Exactly solvable pieces for the SU(3) Heisenberg model on the stacked J₁–J₂ square lattice, J = (1/4, 1, 1)

SU(3) spins, each with three colours, sit on the infinite stacked J₁–J₂ square lattice (identical layers directly above each other). Its 3D cell has one site (A), and A(1,0,0) is A shifted by (1,0,0) cells. Each cell's five bonds form three symmetry classes:
class 1, J₁ = 1/4: A–A(1,0,0), A–A(0,1,0) (in a layer, making sheets)
class 2, J₂ = 1: A–A(1,1,0), A–A(1,−1,0) (in a layer, making sheets)
class 3, J₃ = 1: A–A(0,0,1) (between layers, making chains)
H = Σ J Pᵢⱼ counts each bond once, and Pᵢⱼ swaps two sites' colours. Bound the ground-state energy per site, e.

Decimal bounds are rounded outwards (lower ones down, upper ones up). Gaps and percentages come from the printed numbers.

Let pₖ be the mean of ⟨P⟩ over class k. The classes have 2, 2 and 1 bonds per site, so e = (1/2)p₁ + 2p₂ + p₃. An operator inequality on a small piece, averaged over its symmetry copies, constrains p₁, p₂ and p₃ in any state. Minimizing e under such constraints gives a lower bound. A piece's sites are numbered as listed. The sum C of all swaps within a set equals Σ (column − row) over the boxes of its Young diagram, which has at most three rows, and subsets' diagrams combine by the Littlewood–Richardson rule. Diagrams are given by row lengths, in the order of the C terms.

Single bonds allow −1 ≤ p₁, p₂, p₃ ≤ 1, so e ≥ −7/2, with the optimum p = (−1, −1, −1).

Stars.
(a) On the six-arm star {A, A(0,0,1), A(0,0,−1), A(1,1,0), A(1,−1,0), A(−1,1,0), A(−1,−1,0)}, P₁₂+P₁₃+P₁₄+P₁₅+P₁₆+P₁₇ = C(1…7) − C(2…7) has minimum −2, at [3,3,1] [3,3] (C = 1, 3), [4,2,1] [4,2] (C = 3, 5) and [5,1,1] [5,1] (C = 7, 9), and next −1. Its bonds 1–4, 1–5, 1–6, 1–7 (class 2) and 1–2, 1–3 (class 3) give 4p₂ + 2p₃ ≥ −2, which the last optimum's −6 violates.
(b) On the ten-arm star {A, A(1,0,0), A(−1,0,0), A(0,1,0), A(0,−1,0), A(0,0,1), A(0,0,−1), A(1,1,0), A(1,−1,0), A(−1,1,0), A(−1,−1,0)}, P₁₂+P₁₃+P₁₄+P₁₅+P₁₆+P₁₇+P₁₈+P₁₉+P₁,₁₀+P₁,₁₁ = C(1…11) − C(2…11) has minimum −2, at [5,5,1] [5,5] (C = 13, 15), [6,4,1] [6,4] (C = 15, 17), [7,3,1] [7,3] (C = 19, 21) and others, and next −1. Its bonds 1–2, 1–3, 1–4, 1–5 (class 1), 1–8, 1–9, 1–10, 1–11 (class 2) and 1–6, 1–7 (class 3) give 4p₁ + 4p₂ + 2p₃ ≥ −2, which the last optimum's −10 violates.
By (a) and (b), e = (3/8)(4p₂ + 2p₃) + (1/8)(4p₁ + 4p₂ + 2p₃) ≥ −3/4 − 1/4 = −1, now at p = (0, −1/2, 0).

Simplices.
(c) On the tetrahedron {A, A(1,0,0), A(0,−1,0), A(1,−1,0)}, P₁₂+P₁₃+P₁₄+P₂₃+P₂₄+P₃₄ = C(1…4) has minimum −2, at [2,1,1], and next 0, at [2,2]. Its bonds 1–2, 1–3, 2–4, 3–4 (class 1) and 1–4, 2–3 (class 2) give 4p₁ + 2p₂ ≥ −2, which the last optimum's −1 satisfies.
They gain nothing, as p = (0, −1/2, 0) still satisfies the one inequality kept for these pieces.

Complete multipartite pieces.
(d) On the square {A, A(2,0,0), A(1,1,0), A(1,−1,0)} (opposite corners first), P₁₃+P₁₄+P₂₃+P₂₄ = C(1…4) − C(3,4) − C(1,2) has minimum −2, at [2,1,1] [2] [1,1] (C = −2, 1, −1) and [2,2] [2] [2] (C = 0, 1, 1), up to swapping like groups of sites, and next 0, for example at [2,1,1] [1,1] [1,1] (C = −2, −1, −1). Its four bonds of class 2 give 4p₂ ≥ −2, which the last optimum's −2 just meets.
They gain nothing, as p = (0, −1/2, 0) still satisfies all 7 inequalities kept for these pieces. The others aren't listed here.

Pieces with weighted inner bonds gain nothing, as p = (0, −1/2, 0) still satisfies all 73 inequalities kept for these pieces, which aren't listed here.

Trial states give upper bounds.
A group of n sites, antisymmetrized in n colours, has P = −1 inside. Between groups of n and m sites with s colours in common, ⟨P⟩ = s/(nm).
Colour {A, A(0,0,1)} with 1,2 and {A(0,0,2)} with 3, and repeat by (1,0,0), (0,2,−1) and (0,1,1). Then p₁ = (2 × 0 + 3 × 1/2 + 1)/6 = 5/12, p₂ = (4 × 0 + 2 × 1/2)/6 = 1/6 and p₃ = (−1 + 2 × 0)/3 = −1/3, so e ≤ 5/24 < 0.2084.
Colour {A, A(0,0,1), A(0,0,−1)} with 1,2,3, and repeat by (1,0,0), (0,1,0) and (0,0,3). Then p₁ = 1/3, p₂ = 1/3 and p₃ = (2 × (−1) + 1/3)/3 = −5/9, so e ≤ 5/18 < 0.2778.
Random colours have e = 7/6, and the first state gains 23/24 on that.

Each row keeps the pieces above it, except in the last column. Gaps run from the exact fractions above to the 5/24 of the first state, relative to that gain.
pieces added | inequalities kept for these pieces (the strongest for each left side) | e ≥ | gap | e ≥ from these and single bonds
single bonds | 6 | −3.5000 | 387% | −3.5000
stars | 21 | −1.0000 | 126% | −1.0000
simplices | 1 | −1.0000 | 126% | −3.0000
complete multipartite pieces | 7 | −1.0000 | 126% | −1.6000
pieces with weighted inner bonds | 73 | −1.0000 | 126% | −2.7728
The last column also rests on:
  2p₂ + 2p₃ ≥ −2, from equal weights on the square {A, A(1,1,1), A(0,0,1), A(1,1,0)} (opposite corners first)
  5p₁ + 4p₂ ≥ −3, from equal weights on the complete multipartite graph of 1 + 1 + 4 sites {A, A(1,0,0), A(0,1,0), A(0,−1,0), A(1,1,0), A(1,−1,0)}
  3p₁ + 4p₂ + p₃ ≥ −4, from weights 2 (3–4, 3–5) and 1 (1–2, 1–3, 1–4, 1–5) on the 5-site piece {A, A(0,0,1), A(0,1,0), A(1,0,0), A(−1,0,0)}
  −8p₁ + 4p₂ ≥ −6, from weights 1 (2–4, 2–5, 3–4, 3–5) and −2 (1–2, 1–3, 1–4, 1–5) on the square pyramid {A, A(1,0,0), A(−1,0,0), A(0,1,0), A(0,−1,0)}
  for simplices, e = (7/4)p₂ + p₃ + (1/8)(4p₁ + 2p₂) ≥ −7/4 − 1 − 1/4 = −3
  for complete multipartite pieces, e = (3/20)(4p₂) + (1/2)(2p₂ + 2p₃) + (1/10)(5p₁ + 4p₂) ≥ −3/10 − 1 − 3/10 = −8/5
  for pieces with weighted inner bonds, e = (13/22)p₃ + (9/22)(3p₁ + 4p₂ + p₃) + (1/11)(−8p₁ + 4p₂) ≥ −13/22 − 18/11 − 6/11 = −61/22
Of the inequalities kept in all rows together, 94 aren't printed above, as no bound in the table needs them.

So −1.0000 ≤ e ≤ 0.2084. The first state leaves slack 2 in (a) and 11/3 in (b). Multiplied by 3/8 and 1/8, that is 62% and 38% of the gap of 29/24. With e ≤ 5/24, single bonds and the lettered inequalities force p₁ ≥ −0.806; −0.500 ≤ p₂ ≤ 0.806.

Varying J₃ alone also uses:
  4p₁ + 4p₂ ≥ −2, from equal weights on the eight-arm star {A, A(1,0,0), A(−1,0,0), A(0,1,0), A(0,−1,0), A(1,1,0), A(1,−1,0), A(−1,1,0), A(−1,−1,0)}
The bound is then a broken line:
J₃ | optimal p | e ≥
0 to 1 | (0, −1/2, 0) | −1
1 to 2 | (0, 0, −1) | −J₃